The first electron miniband of an InGaAs-based superlattice with six layers in 18.5 nm

At zero in-plane momentum, an electron's envelope u(z) has H = −(d/dz) p (d/dz) + V, with p = (38.1/m) meV nm² for a relative mass m. These model layers repeat without end:

layer | material | d (nm) | V (meV) | m
1 | In0.52Al0.48As | 2.5 | 520 | 0.075
2 | In0.53Ga0.47As | 5 | 0 | 0.043
3 | InP | 1.5 | 240 | 0.08
4 | In0.52Al0.48As | 1.5 | 520 | 0.075
5 | In0.53Ga0.47As | 5 | 0 | 0.043
6 | InP | 3 | 240 | 0.08

Enclose miniband 1 for all Bloch vectors, in meV.

All bounds are rounded outwards (lower ones down, upper ones up). Widths, gaps and percentages come from the printed bounds.

A free (Neumann) cut lets u jump, so it can only lower the levels. A hard (Dirichlet) one forces u = 0, and can only raise them. Neither leaves any dependence on the Bloch vector. Cutting all six interfaces leaves boxes with levels V + p(jπ/d)², from j = 0 if free and j = 1 if hard. Here p ≈ 508, 886, 476.3, 508, 886, 476.3 and pπ²/d² ≈ 802, 350, 2089, 2228, 350, 522. Rounded outwards, the free levels start 0, 0 and the hard ones 350, 350.

Cutting through the middles of layers 1 and 4 leaves two wells.

between layers | lowest free levels ≥ | lowest hard levels ≤
1 and 4 | 96.3 | 116.3, 489.8
4 and 1 | 87.1, 338.1 | 118.8

Sorted, these put miniband 1 in [87.1, 116.3] and miniband 2 above 96.3, which doesn't separate them.

Each level is certified by a count. A layer's solution with end values u and w gives ⟨H − E⟩ = a(u² + w²) − 2buw, where q = √(|E − V|/p), a = pq cot qd and b = pq/sin qd (hyperbolic if E < V). Adding these forms gives an exact Schur complement, a cyclic matrix in which neighbouring interfaces couple by −b (the last by +b if u is antiperiodic). So the levels below E number Σ ⌊qd/π⌋, over layers with E > V, plus that matrix's negative pivots (Wittrick–Williams).

By Floquet theory the bottom of miniband 1 is the first periodic level. At E = 95.5, with p and q unrounded in the later columns:

layer | E − V | q | qd | a | b
1 | −424.5 | 0.9141 | 2.285 | 474.09 | 95.48
2 | 95.5 | 0.3283 | 1.642 | −20.60 | 291.62
3 | −144.5 | 0.5508 | 0.826 | 386.66 | 284.06
4 | −424.5 | 0.9141 | 1.371 | 528.32 | 251.95
5 | 95.5 | 0.3283 | 1.642 | −20.60 | 291.62
6 | −144.5 | 0.5508 | 1.652 | 282.32 | 104.34

From the interface before layer 1, the diagonal is 756.41, 453.49, 366.06, 914.98, 507.72, 261.72 and the corner entry −104.34. These rounded entries have pivots 756, 441, 173, 450, 367, 1.2, of the same signs as the exact ones, so the count is 0 + 0 = 0 and the bottom is above 95.5.

The top of miniband 1 is the first antiperiodic level. At E = 97.8:

layer | E − V | q | qd | a | b
1 | −422.2 | 0.9116 | 2.279 | 472.93 | 95.83
2 | 97.8 | 0.3322 | 1.661 | −26.67 | 295.58
3 | −142.2 | 0.5464 | 0.820 | 385.61 | 284.55
4 | −422.2 | 0.9116 | 1.367 | 527.40 | 252.33
5 | 97.8 | 0.3322 | 1.661 | −26.67 | 295.58
6 | −142.2 | 0.5464 | 1.639 | 280.62 | 104.99

From the interface before layer 1, the diagonal is 753.55, 446.26, 358.94, 913.01, 500.73, 253.95 and the corner entry 104.99. These rounded entries have pivots 754, 434, 158, 399, 341, −0.61, of the same signs as the exact ones, so the count is 0 + 1 = 1 and the top is below 97.8.

Bisecting on the same count gives the levels for each choice of cut:

cut at | bottom ≥ | top ≤ | excess over the last row's width | time
every interface | 0 | 350 | 1.6×10⁴% | –
every barrier | 87.1 | 116.3 | 1239% | 0.2 s
middle of layer 1 only | 93.78 | 98.52 | 117% | 93 ms on average
middle of layer 2 only | 86.3 | 101.8 | 611% | –
middle of layer 3 only | 77.3 | 103.6 | 1106% | –
middle of layer 4 only | 87.2 | 108.8 | 891% | –
middle of layer 5 only | 86.5 | 105.6 | 776% | –
middle of layer 6 only | 87.6 | 101.7 | 547% | –
no cut | 95.58 | 97.76 | – | 77 ms

The free cut in layer 4 loses about 8.4 at the bottom. Adding γu² just after it and subtracting γu² just before it changes nothing in the uncut crystal, but makes the bound 92.51 at γ = 97, 95.56 at γ = 190 and 61.29 at γ = 390 meV nm. These γ are chosen from the uncut crystal's edge state, as about half, once and twice its p(du/dz)/u ≈ 194 there.

With no cut, the bottom is also at most 95.59 and the top at least 97.75, so the width lies in [2.16, 2.18]. Miniband 2 starts in [110.02, 110.03], so the gap above lies in [12.26, 12.28].